One electron on the bare nuclei of C₅H₃NS (SMILES N#Cc1cccs1)

The 10 nuclei of C₅H₃NS are fixed by this idealized Z-matrix, in bohr and degrees:
N1
C2 N1 2.2
C3 C2 2.7 N1 180
C4 C3 2.6 C2 125
C5 C4 2.7 C3 112 C2 180
C6 C5 2.6 C4 112 C3 0
S7 C6 3.25 C5 112 C4 0
H8 C4 2.05 C3 124 C2 0
H9 C5 2.05 C4 125 C3 180
H10 C6 2.05 C5 128 C4 180
One nonrelativistic electron in ℝ³ has H = −½Δ − Σ Zᵢ/rᵢ in atomic units. We enclose the deepest levels of this ion, C₅H₃NS⁵⁵⁺.

Bounds are rounded outwards (lower ones down, upper ones up). Percentages come from the printed numbers.

Near a nucleus Z, the other 9 attract by Φ + U₁ + U₂ + …, where the multipole Uₗ has the angular mean square (Mₗrˡ)²/(2l+1), so M₁ is the field. Its 1s level should be near e = −Z²/2 − Φ. Distances are shown rounded, but all sums use them unrounded.
S7: Φ = 7/7.18 + 6/5.21 + 6/3.23 + 2×6/4.86 + 6/3.25 + 1/6.83 + 1/6.84 + 1/4.63 ≈ 8.809, so e ≈ −136.809. The fields, 0.58 from C3, 0.57 from C6, 0.25 from C4, 0.25 from C5 and 5 more, combine to M₁ = 1.46; M₂ = 0.269 and M₃ = 0.086.

Cutting space into disjoint balls and their exterior, with Neumann conditions, lowers every level. For a nucleus alone in a ball of radius d, the slopes of hydrogen's regular s and p solutions at Zd give floors, in units of Z²: S (d = 0.9) has its first two levels above −0.501×256 and −0.127×256; N (d = 0.7) has no level under −0.508×49; C (d = 0.7) has no level under −0.522×36; H (d = 0.6) has no level under −2.557. In S7's ball the others attract by at most Σ Z/(distance − 0.9) ≈ 7/6.28 + 6/4.31 + 6/2.33 + 2×6/3.96 + 6/2.35 + 1/5.93 + 1/5.94 + 1/3.73, which rounds up to 11.3. The exterior's potential is harmonic, so it is lowest on some ball's surface. For each ball, here are that attraction, the floors under its first two levels, and the floor under the potential on its surface.
ball | others | first | second | surface
N1 | 10.7 | −35.6 | – | −20.7
C2 | 15.1 | −33.9 | – | −23.7
C3 | 18.0 | −36.8 | – | −26.6
C4, C6 | 15.5 | −34.3 | – | −24.1
C5 | 14.8 | −33.6 | – | −23.4
S7 | 11.3 | −139.6 | −43.9 | −29.1
H8 (the worst H) | 13.9 | −16.5 | – | −15.6
So at most one level lies under ρ = −43.9, set by S7's second level, and the ground energy is at least −139.6, against −1568 for the united atom. The balls tried give no ρ a full hartree above the 1s levels of C and N, so those aren't enclosed.

With that count, Temple's lower bound lies about σ²/(−43.9 − e) under the energy of a trial function with variance σ². A plain 1s has σ² ≈ M₁²/Z² + 9M₂²/2Z⁴ + 45M₃²/Z⁶. The factor 1 + Σ Uₗ(1/(lZ²) + r/((l+1)Z)), over l ≤ L, cancels those multipoles and gains about 9M₁²/4Z⁴ + 15M₂²/2Z⁶ + 525M₃²/8Z⁸.
S7: σ² ≈ 1.46²/256 + 0.269²/14564 + 0.086²/372827 ≈ 0.0083, and with every remainder bounded it is at most 0.0084, costing 0.0084/92.9 = 9.0×10⁻⁵. Polarizing gains 7.3×10⁻⁵ + 3.2×10⁻⁸ + 1.1×10⁻¹⁰, and leaves σ² ≤ 5.4×10⁻⁶, 6.1×10⁻⁸, 3.9×10⁻⁸ for L = 1, 2, 3.

Temple's and Ritz's bounds take 0.1 s of interval arithmetic. The table has the level's enclosure without polarization, its widths before rounding as L grows, and the best enclosure.
level | near | L=0 | widths at L=1, 2, 3 | best | width/Φ
1 | S7 | [−136.808714, −136.808622] | 6×10⁻⁸, 6×10⁻¹⁰, 4×10⁻¹⁰ | [−136.808696159, −136.808696158] | 1×10⁻⁸%

To more digits S7's e is in [−136.8086225, −136.8086224], so level 1 lies between 7.36×10⁻⁵ and 7.38×10⁻⁵ below it. The balls' −139.6 was 2.0% too low.